A Landau-level droplet of ten bosons at L = 9 with contact repulsion: bounds from pair numbers

Ten bosons in the plane are restricted to one Landau level, with orbitals of angular momentum 0, 1, 2, … and total angular momentum L = 9, which leaves 30 states. A pair of relative angular momentum m (even) has the energy V_m = 1 at m = 0 and 0 beyond. Bound the least interaction energy E.

After allowing for any numerical error, bounds are rounded outwards (lower ones down, upper ones up).

The energy is Σ V_m n_m, where n_m ≥ 0 is the mean number of pairs with that m, so conditions on the n_m bound it from below. The m of the 45 pairs sum to 10/2 times the part of L that isn't in the centre of mass, so Σ m n_m ≤ 10·9/2 = 45, a mean m ≤ 1. The optimum, on the convex hull of V_m, is n₀ = 22.5 and n₂ = 22.5, with V₀ = 1 and V₂ = 0, so E ≥ 22.5·1 + 22.5·0 → 22.500.

The guiding-centre structure factor at wave number √x is a mean square. Averaged over directions, that says S(x) = 5 exp(x/2) + Σ n_m L_m(x) ≥ 0, with Laguerre's L_m. That optimum satisfies this at all 19 points tried, so nothing is gained.

From above, the best single configuration, in the orbitals 0¹ 1⁹ (exponents are occupations), has n₀, n₂, …, n₈ ≈ 27.00, 18.00, 0, 0, 0 and, from all its unrounded n_m, E ≤ 27.000. Diagonalization gives 22.50, 22.50, 0, 0, 0 and E ≤ 22.501. So the pair bound is already sharp, to within 10⁻⁶ before rounding.

For L = 6 to 11, the best of these methods, rerun at each L, put E in [30.000, 30.001], [27.500, 27.501], [25.000, 25.001], [22.500, 22.501], [20.000, 20.001], [17.500, 20.001]. So it falls strictly on reaching L = 7, 8, 9 and 10, where the lowest state can't be a centre-of-mass excitation.